A sum of squares for a compass model on an infinite chain of linked triangles

Each site has a spin ½ with Pauli matrices X, Y, Z, and a string is a product of these. H is the sum of h over all shifts of the site numbers by multiples of 3. Enclose the ground-state energy per cell, e₀, for
  (a) h = −X₁X₂ − 2X₁X₃ − Y₂Y₃ − Z₃Z₄
  (b) h = 4X₁X₂ + 3X₁X₃ + 4Y₂Y₃ + 3Z₃Z₄
  (c) h = −2Z₁Z₂ − 2X₁X₃ − Y₂Y₃ − 2X₃X₄

Bounds are rounded outwards (lower ones down, upper ones up). Unless stated otherwise, percentages come from the rounded numbers as printed.

(a) Giving each term its own lowest eigenvalue, e₀ ≥ −5. The aim is to write the energy as a constant plus squares A†A, whose means cannot be negative. H is unchanged by shifts. Average the ground state over them, and write ≃ between operators that then have equal means. In A†A, two strings with real coefficients leave a cross term only if they commute, and a relative factor i reverses that. Take
  A₁ = 2 − 6Y₂Y₃ − 5iX₁Y₂Z₃ + 2iY₂X₃Z₄
    A₁†A₁ = 69 − 24Y₂Y₃ − 60X₁X₃ − 24Z₃Z₄
  A₂ = 2 − Z₃Z₄ − 2X₄X₅
    A₂² = 9 − 4Z₃Z₄ − 8X₄X₅ ≃ 9 − 4Z₃Z₄ − 8X₁X₂
  A₃ = 3 − 3X₁X₂ + iX₁Z₂Y₃
    A₃†A₃ = 19 − 18X₁X₂ − 6Y₂Y₃
Let W = 2A₁†A₁ + 3A₂² + 2A₃†A₃, and compare it with the energy term by term:
operator | coefficient in W | in 60h
X₁X₂ | 3·(−8) + 2·(−18) = −60 | −60
X₁X₃ | 2·(−60) = −120 | −120
Y₂Y₃ | 2·(−24) + 2·(−6) = −60 | −60
Z₃Z₄ | 2·(−24) + 3·(−4) = −60 | −60
1 | 2·69 + 3·9 + 2·19 = 203 | 0
So 60h ≃ W − 203. As ⟨W⟩ ≥ 0, e₀ ≥ −203/60 ≥ −3.3834.

For an upper bound, start from the uniform mixture with X₁X₂ = X₁X₃ = 1, repeated every three sites. With c = cos θ and s = sin θ, U = exp(iθG/2) has U†PU = cP + i·sPG if P anticommutes with G. Apply U, with all its repeats, in turn for
  G = X₁Y₂Z₃, c₁ = 24/25, s₁ = −7/25
  G = Z₃Y₄X₅, c₂ = 40/41, s₂ = 9/41
Only products of the fixed strings have nonzero means in the starting state, so ⟨X₁X₂⟩ = c₁c₂ = 192/205, ⟨X₁X₃⟩ = c₁c₂² = 1536/1681, ⟨Y₂Y₃⟩ = −s₁c₂² = 448/1681, ⟨Z₃Z₄⟩ = c₁s₂ = 216/1025. This gives ⟨h⟩ = −192/205 − 2·(1536/1681) − 448/1681 − 216/1025 ≤ −3.2413.

Hence −3.3834 ≤ e₀ ≤ −3.2413, a gap of 4.4% of the trial energy's depth below the spectrum's mean (at 0). A ring of 12 sites gives −3.270 (uncertified). Of the unrounded lower bound's slack in that ring, in shares rounded to add up, the squares in turn hold 57%, 32%, 11%.

(b) Term by term, e₀ ≥ −14. Average as before. Take
  A₁ = 6 + 2X₁X₂ + 3X₁X₃ + 4Y₂Y₃ + iY₂X₃Z₄ − 2iX₁Y₃Z₄
    A₁†A₁ = 70 + 24X₁X₂ + 36X₁X₃ + 48Y₂Y₃ + 12X₂X₃ − 4X₁Z₂X₃Z₄ + 20Z₃Z₄
  A₂ = 4 + 2Z₃Z₄ + 3X₄X₅ − iX₁Y₂Z₃ + iX₁Z₂Y₃ − X₂X₃
    A₂†A₂ = 32 + 16Z₃Z₄ + 24X₄X₅ − 10X₂X₃ + 4X₁Z₂X₃Z₄ − 6X₂X₃X₄X₅ ≃ 32 + 16Z₃Z₄ + 24X₁X₂ − 10X₂X₃ + 4X₁Z₂X₃Z₄ − 6X₂X₃X₄X₅
Let W = A₁†A₁ + A₂†A₂:
operator | in W | in 12h
X₁X₂ | 24 + 24 = 48 | 48
X₁X₃ | 36 | 36
Y₂Y₃ | 48 | 48
Z₃Z₄ | 20 + 16 = 36 | 36
X₂X₃ | 12 − 10 = 2 | 0
X₁Z₂X₃Z₄ | −4 + 4 = 0 | 0
X₂X₃X₄X₅ | −6 | 0
1 | 70 + 32 = 102 | 0
So 12h ≃ W − 102 − 2X₂X₃ + 6X₂X₃X₄X₅. As ⟨W⟩ ≥ 0 and no string's mean exceeds 1 in size, e₀ ≥ (−102 − 2 − 6)/12 = −55/6 ≥ −9.1667.

For an upper bound, take the state (unnormalized, with Z = 1 on ↑), repeated every three sites:
  5|↑↑↑⟩ + 7|↑↓↓⟩ − 4|↓↑↓⟩ − 2|↓↓↑⟩ on sites 1, 2 and 3, with ⟨Z₁⟩ = 27/47, ⟨Z₃⟩ = −18/47, ⟨X₁X₂⟩ = −38/47, ⟨X₁X₃⟩ = −34/47, ⟨Y₂Y₃⟩ = −27/47
A term's mean is the product of its parts' means in the blocks. This gives ⟨h⟩ = 4·(−38/47) + 3·(−34/47) + 4·(−27/47) + 3·(−18/47)·(27/47) ≤ −8.3621.

Hence −9.1667 ≤ e₀ ≤ −8.3621, a gap of 9.6% of the trial energy's depth below the spectrum's mean (at 0). A ring of 12 sites gives −8.623. The squares hold 46%, 33%, and the leftover terms 21%.

(c) Term by term, e₀ ≥ −7. Average as before. Take
  A₁ = 2 − 10Y₂Y₃ − 8iX₁Y₂Z₃ + 4iZ₁X₂Y₃ + iX₃Y₄Z₅
    A₁†A₁ = 185 − 40Y₂Y₃ − 160X₁X₃ − 80Z₁Z₂ − 20Y₂Z₃Y₄Z₅
  A₂ = 4X₃ − 4X₄ − iY₂Z₃ − 2iY₄Z₅
    A₂†A₂ = 37 − 32X₃X₄ − 8Y₂Y₃ − 16Z₄Z₅ + 4Y₂Z₃Y₄Z₅ ≃ 37 − 32X₃X₄ − 8Y₂Y₃ − 16Z₁Z₂ + 4Y₂Z₃Y₄Z₅
Let W = A₁†A₁ + 5A₂†A₂:
operator | in W | in 80h
Z₁Z₂ | −80 + 5·(−16) = −160 | −160
X₁X₃ | −160 | −160
Y₂Y₃ | −40 + 5·(−8) = −80 | −80
X₃X₄ | 5·(−32) = −160 | −160
Y₂Z₃Y₄Z₅ | −20 + 5·4 = 0 | 0
1 | 185 + 5·37 = 370 | 0
So 80h ≃ W − 370. Thus e₀ ≥ −37/8 = −4.625.

For an upper bound, take the state, repeated every three sites:
  |↑↑↑⟩ + 3|↑↓↑⟩ − 3|↑↓↓⟩ − |↓↑↑⟩ − 5|↓↓↑⟩ + 5|↓↓↓⟩ on sites 1, 2 and 3, with ⟨X₁⟩ = −31/35, ⟨X₃⟩ = −34/35, ⟨X₁X₃⟩ = 6/7, ⟨Z₁Z₂⟩ = 16/35, ⟨Y₂Y₃⟩ = 8/35
This gives ⟨h⟩ = −2·(16/35) − 2·(6/7) − 8/35 − 2·(−34/35)·(−31/35) = −5608/1225 ≤ −4.5779.

Hence −4.625 ≤ e₀ ≤ −4.5779, a gap of 1.0% of the trial energy's depth below the spectrum's mean (at 0). A ring of 12 sites gives −4.593. The squares hold 50%, 50%.